A strict-correlation bound on the ground state of two electrons hopping on 11 sites of a diamond lattice

A finite lattice model has two spin-½ electrons, at most two per site. With coordinates in units of 1/√3, the sites are A (2,3,0), B (1,4,1), C (2,1,2), D (0,3,2), E (2,5,2), F (3,0,3), G (1,2,3), H (4,1,4), J (2,3,4), K (3,2,5), L (1,4,5). The softened Coulomb pair energy 200/√(r² + 1) is rounded to w = 141, 104, 93, 79, 74, 67, 63 at squared distances r² = 1, 8/3, 11/3, 16/3, 19/3, 8, 9. A pair on one site has w = 200. A trap 28r² around G gives the rounded site energies v = A 103, B 75, C 28, D 28, E 103, F 75, G 0, H 103, J 28, K 75, L 75. With n_i counting the particles on site i, the Hamiltonian is Ĥ = T + Σ v_i n_i + W, where W is the total repulsion and T hops with amplitude −t = −20 along the bonds AB, BD, BE, CF, CG, DG, FH, GJ, HK, JK, JL. E₀ is its lowest eigenvalue.

Bounds are rounded outwards (lower ones down, upper ones up). Gaps come from the printed numbers.

The pair energies are
    A   B   C   D   E   F   G   H   J   K   L
A 200 141 104 104 104  74  93  67  79  63  63
B     200  93 141 141  67 104  63  93  67  79
C         200 104  79 141 141 104 104  93  74
D             200 104  74 141  67 104  74  93
E                 200  63  93  67 104  74  93
F                     200 104 141  93 104  67
G                         200  93 141 104 104
H                             200 104 141  74
J                                 200 141 141
K                                     200 104
L                                         200

Upper bounds. Without hopping, a best configuration (list of occupied sites) is CD, with repulsion 104 and site energy 56, so E₀ ≤ 160. A trial vector from diagonalizing 121 states of least |S_z| gives E₀ ≤ 93.19, with ⟨n⟩ = A 0.004, B 0.06, C 0.32, D 0.35, E 0.004, F 0.06, G 0.64, H 0.02, J 0.41, K 0.08, L 0.05. Gaps are relative to the 66.81 that hopping gains.

Lower bounds. For any potential u, Ĥ = (T + Σ (v_i + u_i) n_i) + (W − Σ u_i n_i). The first part describes free fermions, and is at least the sum of its lowest filled levels, which are rounded down here. The second is classical, and is at least its minimum over the 66 configurations.
1. Take u = 0. The filled levels sum to −2·25.23 = −50.46. The classical minimum is 63, at AK (tied with AL, BH and EF). So E₀ ≥ 12.54 (gap 121%).
2. Take u = −v, which leaves bare hopping. The filled levels sum to −2·44.98 = −89.96. The classical minimum is 104 + 56 = 160, at CD (tied with CJ and DJ). So E₀ ≥ 70.04 (gap 35%).
3. Take the mean field of the trial occupations, Σ_{j≠i} w_ij ⟨n_j⟩ + 100⟨n_i⟩, rounded and shifted: u = (0, 21, 44, 42, 4, 16, 60, 4, 48, 22, 20). The filled levels sum to 2·27.16 = 54.32. The classical minimum is 74 − 64 = 10, at CL (tied with DK). So E₀ ≥ 64.32 (gap 43%).
4. Maximize over u, which is Kohn–Sham theory with the strictly correlated functional, and round: u = (0, 11, 48, 48, 0, 11, 85, 0, 48, 11, 11). The filled levels sum to 2·36.91 = 73.82. The classical minimum is 93 − 85 = 8, at AG (tied with 12 others). So E₀ ≥ 81.82 (gap 17%).

Before u is rounded, mixtures of the free ground states and of the classical minima share one density, A 0.01, B 0.08, C 0.27, D 0.26, E 0.01, F 0.09, G 0.53, H 0.04, J 0.50, K 0.14, L 0.08 (uncertified; rounding makes them total 2.01). The determinant of the filled levels is itself a trial state, with energy at most 106.2. The gap of 11.37 has two sources: the trial vector lies 5.05 above step 4's sum of levels and 6.32 above its classical minimum. Eight of the vector's likeliest configurations are
configuration | repulsion W | Σu | W − Σu above its minimum | probability
GJ | 141 | 133 | 0 | 0.156
DJ | 104 | 96 | 0 | 0.107
CG | 141 | 133 | 0 | 0.104
DG | 141 | 133 | 0 | 0.104
CJ | 104 | 96 | 0 | 0.102
GG | 200 | 170 | 22 | 0.076
CD | 104 | 96 | 0 | 0.069
GK | 104 | 96 | 0 | 0.035

Changing the hopping, with u optimized anew and each gap relative to that hopping's gain:
t | E₀ ≥, with u = 0 | E₀ ≥, best u | E₀ ≤ | gap
3 | 61.1 | 153.59 | 155.83 | 54%
8 | 51.2 | 133.88 | 140.14 | 32%
20 | 12.5 | 81.82 | 93.19 | 17%
30 | −25.5 | 37.49 | 51.39 | 13%
80 | −234.8 | −186.09 | −166.38 | 6.0%
300 | −1212.0 | −1173.67 | −1149.43 | 1.9%